He₂³⁺ at a bond length of 0.4 in a spheroidal cavity and in an electric field: a lower bound from the local energy, built term by term

An electron moves around two fixed nuclei on the z axis: A, of charge 2, at z = −0.2, and B, of charge 2, at z = 0.2. Its distances are a from A and b from B. An electric field of −5 is parallel to z. A hard wall confines it to a + b ≤ 0.8. E is the ground-state energy. In atomic units, without the constant Coulomb energy between A and B,
  H = −∇²/2 + V, with V = −2/a − 2/b − 5z.
A large variational calculation gives E ≈ 18.2328 (computed). The task is to prove a lower bound without a basis set.

Use the prolate spheroidal coordinates λ = 5(a + b)/2 and μ = 5(a − b)/2, and let p = λ² − μ², so that 1 ≤ λ ≤ 2, −1 ≤ μ ≤ 1 and V = −20λ/p − λμ. The lowest state is unique and has no nodes, so it is a function of λ and μ. With Δ = ∇²,
  |∇λ|² = 25(λ² − 1)/p, |∇μ|² = 25(1 − μ²)/p, ∇λ·∇μ = 0, Δλ = 50λ/p, Δμ = −50μ/p.

The local energy of φ = exp(−S) is
  W = Hφ/φ = V + ΔS/2 − |∇S|²/2.
For any state ψ of this form, integration by parts gives ⟨ψ|H − W|ψ⟩ = ∫|∇ψ − ψ∇φ/φ|²/2 ≥ 0, so E ≥ inf W (Barta's inequality). Here S must be finite inside the region. It may have cusps, but no kink across a surface, which would add a delta function to W. W is concave in the coefficients of S, so optimizing them is a convex problem with one constraint for each configuration, and only a few constraints are active. Adding a multiple of f to S changes W at the rate Δf/2 − ∇S·∇f. It can raise the best bound by at most its coefficient times the sum of these rates, weighted by the active constraints' Lagrange multipliers. Limits are for ε → 0⁺. Where W diverges, the constraint is that its leading coefficient is not negative, and the rates are those of that coefficient. The rates use the printed coefficients. Multipliers and optimized values are only computed. The multipliers add up to 1, apart from those where W diverges, and negligible ones are left out. “Proved” means that W ≥ the bound, with its denominators cleared, was verified rigorously for all configurations by Bernstein subdivision. Proved bounds are rounded down, and the gaps and their percentages come from the bounds and E as printed.

Start with S = αλ + βμ + γ ln(2 − λ), for which
  W = −25β²(1 − μ²)/(2p) + 5(5α − 4)λ/p − 25βμ/p − λμ − 25γλ/(p(2 − λ)) − 25γ(λ² − 1)/(2p(2 − λ)²) − 25(α − γ/(2 − λ))²(λ² − 1)/(2p).
With γ = −1, β = −0.04 and α = 0.4, E ≥ 13 is proved, which leaves a gap of 5.2 to the computed E.
At the optimum, the active constraints are:
  (1) λ = 1.306, μ = 0.04 (0.25 from B): multiplier 1
  (2) λ = 2 − ε, μ = 0 (at the wall, in the midplane): ε²W → −75γ²/8 − 75γ/8, multiplier 1.1

Each new term comes from a scan of simple ones, with constants sized from the variational wave function. Every candidate in turn is added, with all the coefficients roughly optimized, and one is picked by how much of the gap it closes, with a penalty for a long Δf. The other candidates shown are sampled afterwards, favouring those that gain, but leaving out any that beat it or nearly tie. Pairs of the candidates shown are tried too, though some may be skipped. A pair is kept only if it looks clearly better than those tried that include the term picked and have no tiny coefficient. The search also tries dropping a term that it added earlier, or changing any constant in it. These tries are reported only when they are adopted.

Round 1. About 60 candidates are tried for a term δf, including these:
  f = ln(0.5 + μ²), Δf = (50(1 − 3μ²)/(0.5 + μ²) + 100(μ⁴ − μ²)/(0.5 + μ²)²)/p.
  f = μ/(0.5 + λ), Δf = (−50μ/(0.5 + λ) − 50λμ/(0.5 + λ)² + 50μ(λ² − 1)/(0.5 + λ)³)/p.
  f = μ², Δf = 50(1 − 3μ²)/p.
  f = 1/λ², Δf = 50(1/λ² − 3/λ⁴)/p.
With all the coefficients optimized again:
  f | rates at (1), (2) | weighted sum | best δ | bound
  ln(0.5 + μ²) | 29, 0 | 29 | 0.086 | 14.6
  μ/(0.5 + λ) | 0.069, 0 | 0.069 | no gain (meaning under about 1% of what is left to gain)
  μ² | 15, 0 | 15 | 0.20 | 15.9
  1/λ² | 11, 0 | 11 | 0.075 | 13.8
Keep μ², so that S = αλ + βμ + γ ln(2 − λ) + δμ².
With δ = 0.2, γ = −1, β = −0.06 and α = 0.37, E ≥ 15.9 is proved, which leaves a gap of 2.3.
At the optimum, the active constraints are:
  (1) λ = 1.332, μ = 0.46 (0.17 from B): multiplier 0.65
  (2) λ = 1.281, μ = −0.63 (0.13 from A): multiplier 0.35
  (3) λ = 2 − ε, μ = 1 (at the wall, on the axis, 0.20 from B): ε²W → −25γ²/2 − 25γ/2, multiplier 1.1

Round 2. About 60 candidates are tried for a term ηf, including these:
  f = λ³, Δf = 150(2λ³ − λ)/p.
  f = λμ⁴, Δf = 150λ(2μ² − 3μ⁴)/p.
  f = ln(0.5 + λ²), Δf = (50(3λ² − 1)/(0.5 + λ²) + 100(λ² − λ⁴)/(0.5 + λ²)²)/p.
  f = μ/λ², Δf = −150μ/(λ⁴p).
With all the coefficients optimized again:
  f | rates at (1), (2), (3) | weighted sum | best η | bound
  λ³ | 40, 65, 0 | 49 | 0.041 | 17.73
  λμ⁴ | 17, 16, 0 | 17 | 0.0046 | 15.98
  ln(0.5 + λ²) | −5.2, 0.46, 0 | −3.2 | −0.65 | 17.53
  μ/λ² | 1.1, 2.8, 0 | 1.7 | 0.027 | 15.95
Keep λ³, so that S = αλ + βμ + γ ln(2 − λ) + δμ² + ηλ³.
With η = 0.04, δ = 0.217, γ = −0.998, β = −0.044 and α = 0.199, E ≥ 17.72 is proved, which leaves a gap of 0.51.
At the optimum, the active constraints are:
  (1) λ = 1.308, μ = 0.46 (0.17 from B): multiplier 0.63
  (2) λ = 1.094, μ = −0.58 (0.10 from A): multiplier 0.3
  (3) λ = 1.8, μ = 0.7 (0.22 from B): multiplier 0.07

Round 3. About 50 candidates are tried for a term ζf, including these:
  f = μ⁴/λ, Δf = 50(6μ²/λ − μ⁴/λ³ − 10μ⁴/λ)/p.
  f = 1/(3 + λ − μ), Δf = −150/((3 + λ − μ)³(λ − μ)).
  f = 1/λ, Δf = −50/(λ³p).
  f = λμ⁴.
  f = μ²/(3 + λ), Δf = (50(1 − 3μ²)/(3 + λ) − 50λμ²/(3 + λ)² + 50μ²(λ² − 1)/(3 + λ)³)/p.
With all the coefficients optimized again:
  f | rates at (1), (2), (3) | weighted sum | best ζ | bound
  μ⁴/λ | 10, 18, 9.8 | 12 | 0.0076 | 17.81
  1/(3 + λ − μ) | −0.21, 0.20, 5.7 | 0.33 | 0.86 | 17.93
  1/λ | 5.3, −15, 33 | 1.1 | 0.022 | 17.75
  λμ⁴ | 17, 26, −17 | 17 | 0.0060 | 17.79
  μ²/(3 + λ) | 1.0, −2.1, 0.92 | 0.064 | no gain
Keep 1/(3 + λ − μ), so that S = αλ + βμ + γ ln(2 − λ) + δμ² + ηλ³ + ζ/(3 + λ − μ).
With ζ = 0.9, η = 0.04, δ = 0.21, γ = −0.99, β = −0.0978 and α = 0.264, E ≥ 17.91 is proved, which leaves a gap of 0.32.
At the optimum, the active constraints are:
  (1) λ = 1.233, μ = 0.5 (0.15 from B): multiplier 0.55
  (2) λ = 1.182, μ = −0.56 (0.12 from A): multiplier 0.35
  (3) λ = 1.78, μ = −0.5 (0.26 from A): multiplier 0.1

Round 4. About 45 candidates are tried for a term κf, including these:
  f = μ⁵, Δf = 250(2μ³ − 3μ⁵)/p.
  f = μ/(1 + λ), Δf = (−50μ/(1 + λ) − 50λμ/(1 + λ)² + 50μ(λ² − 1)/(1 + λ)³)/p.
  f = ln(0.5 + λ² − μ²), Δf = (100(λ² − μ² − λ⁴ + μ⁴)/(0.5 + λ² − μ²)² − 50(2 − 3λ² − 3μ²)/(0.5 + λ² − μ²))/p.
  f = μ⁴, Δf = 100(3μ² − 5μ⁴)/p.
  f = ln(1.3 + μ), Δf = (25(μ² − 1)/(1.3 + μ)² − 50μ/(1.3 + μ))/p.
  f = ln(0.5 + μ²).
With all the coefficients optimized again:
  f | rates at (1), (2), (3) | weighted sum | best κ | bound
  μ⁵ | 14.6, −19.2, −6.14 | 0.70 | no gain
  μ/(1 + λ) | −5.8, 9.0, −3.4 | −0.38 | −0.16 | 17.97
  ln(0.5 + λ² − μ²) | 2.1, 13, −88 | −3.1 | −0.0081 | 17.95
  μ⁴ | 16, 17, 6.6 | 15 | 0.0088 | 18.05
  ln(1.3 + μ) | −9.2, 9.3, 2.5 | −1.6 | −0.018 | 17.95
  ln(0.5 + μ²) | −10, −20, −5.2 | −13 | −0.0088 | 18.01
Keep μ⁴, so that S = αλ + βμ + γ ln(2 − λ) + δμ² + ηλ³ + ζ/(3 + λ − μ) + κμ⁴.
With κ = 0.009, ζ = 0.9, η = 0.041, δ = 0.213, γ = −0.99, β = −0.095 and α = 0.255, E ≥ 18.041 is proved, which leaves a gap of 0.19.
At the optimum, the active constraints are:
  (1) λ = 1.237, μ = 0.33 (0.18 from B): multiplier 0.7392
  (2) λ = 1.169, μ = −0.82 (0.070 from A): multiplier 0.16
  (3) λ = 1.77, μ = −0.3 (0.29 from A): multiplier 0.06
  (4) λ = 1.79, μ = −0.8 (0.20 from A): multiplier 0.04
  (5) λ = 1, μ = 0.98 (between A and B, 0.0040 from B): multiplier 0.0008
Constraint (5) lies on λ = 1, where
  W = 25δ − μ + 150κμ² + 5(5α − 5γ + 15η − 4)/(1 − μ²) − 25βμ/(1 − μ²) − 50δμ²/(1 − μ²) − 100κμ⁴/(1 − μ²) − 25ζ/((1 − μ²)(4 − μ)²) − 25ζμ/((1 − μ²)(4 − μ)²) + 25ζ/(4 − μ)³ − 25(β + 2δμ + 4κμ³ + ζ/(4 − μ)²)²/2.

Round 5. About 45 candidates are tried for a term νf, including these:
  f = ln(λ² + μ²), Δf = 50(2 + λ² + μ²)/(λ² + μ²)².
  f = 1/λ.
  f = 1/(4 − μ), Δf = (50(1 − μ²)/(4 − μ)³ − 50μ/(4 − μ)²)/p.
  f = μ⁶, Δf = 150(5μ⁴ − 7μ⁶)/p.
  f = μ²/(0.5 + λ), Δf = (50(1 − 3μ²)/(0.5 + λ) − 50λμ²/(0.5 + λ)² + 50μ²(λ² − 1)/(0.5 + λ)³)/p.
  f = ln(1 + λ + μ), Δf = (50(λ − μ)/(1 + λ + μ) + 25(μ² − λ²)/(1 + λ + μ)²)/p.
  f = 1/(4 + μ), Δf = (50μ/(4 + μ)² + 50(1 − μ²)/(4 + μ)³)/p.
With all the coefficients optimized again:
  f | rates at (1), (2), (3), (4), (5) | weighted sum | best ν | bound
  ln(λ² + μ²) | 9.5, −3.7, −82, −97, 14 | −2.4 | −0.011 | 18.056
  1/λ | 0.96, −7.3, 26, 34, −630 | 2.0 | 0.039 | 18.108
  1/(4 − μ) | −0.24, 1.6, 0.30, 0.44, −68 | 0.060 | 0.61 | 18.068
  μ⁶ | 2.61, 3.09, 0.852, 3.29, −3070 | 0.15 | no gain
  μ²/(0.5 + λ) | 6.2, −30, 3.7, 8.0, −1100 | −0.55 | no gain
  ln(1 + λ + μ) | −2.44, 34.5, −29.4, −47.3, −0.988 | 0.060 | no gain
  1/(4 + μ) | 0.591, −3.05, −0.136, −0.800, 25.6 | −0.071 | −0.58 | 18.068
Keep 1/λ, so that S = αλ + βμ + γ ln(2 − λ) + δμ² + ηλ³ + ζ/(3 + λ − μ) + κμ⁴ + ν/λ.
With ν = 0.04, κ = 0.008, ζ = 0.87, η = 0.036, δ = 0.213, γ = −0.9963, β = −0.0952 and α = 0.2949, E ≥ 18.105 is proved, which leaves a gap of 0.13.
At the optimum, the active constraints are:
  (1) λ = 1.332, μ = 0.25 (0.22 from B): multiplier 0.79
  (2) λ = 1.046, μ = −0.76 (0.057 from A): multiplier 0.12
  (3) λ = 1.83, μ = −0.8 (0.21 from A): multiplier 0.03
  (4) λ = 1, μ = 0.84 (between A and B, 0.032 from B): multiplier 0.03
  (5) λ = 1.77, μ = −0.1 (0.33 from A): multiplier 0.03

Round 6. About 40 candidates are tried for a term τf, including these:
  f = 1/(2 + μ), Δf = (50μ/(2 + μ)² + 50(1 − μ²)/(2 + μ)³)/p.
  f = ln(λ² + μ²).
  f = μ²/λ², Δf = 50(1/λ² − 3μ²/λ⁴ − 2μ²/λ²)/p.
One more from the sample is left out, because its weighted sum of rates is unreliable.
With all the coefficients optimized again:
  f | rates at (1), (2), (3), (4), (5) | weighted sum | best τ | bound
  1/(2 + μ) | 2.10, −18.5, −4.18, 11.1, 0.712 | −0.33 | −0.023 | 18.113
  ln(λ² + μ²) | −3.0, 18, −120, 23, −82 | −5.6 | −0.0062 | 18.136
  μ²/λ² | 7.2, −82, 26, −230, 2.7 | −10 | −0.0047 | 18.140
Keep μ²/λ², so that S = αλ + βμ + γ ln(2 − λ) + δμ² + ηλ³ + ζ/(3 + λ − μ) + κμ⁴ + ν/λ + τμ²/λ².
With τ = −0.005, ν = 0.05, κ = 0.009, ζ = 0.87, η = 0.036, δ = 0.2177, γ = −0.9936, β = −0.0941 and α = 0.30286, E ≥ 18.136 is proved, which leaves a gap of 0.097.

In all, S = 0.30286λ − 0.0941μ − 0.9936 ln(2 − λ) + 0.2177μ² + 0.036λ³ + 0.87/(3 + λ − μ) + 0.009μ⁴ + 0.05/λ − 0.005μ²/λ²
gives E ≥ 18.136. The gap is 1.8% of the first one. Optimized, all the terms give 18.140, and leaving out one that was added earlier would give:
  without μ²: 16.0
  without λ³: 17.37
  without 1/(3 + λ − μ): 17.89
  without μ⁴: 18.03
  without 1/λ: 18.049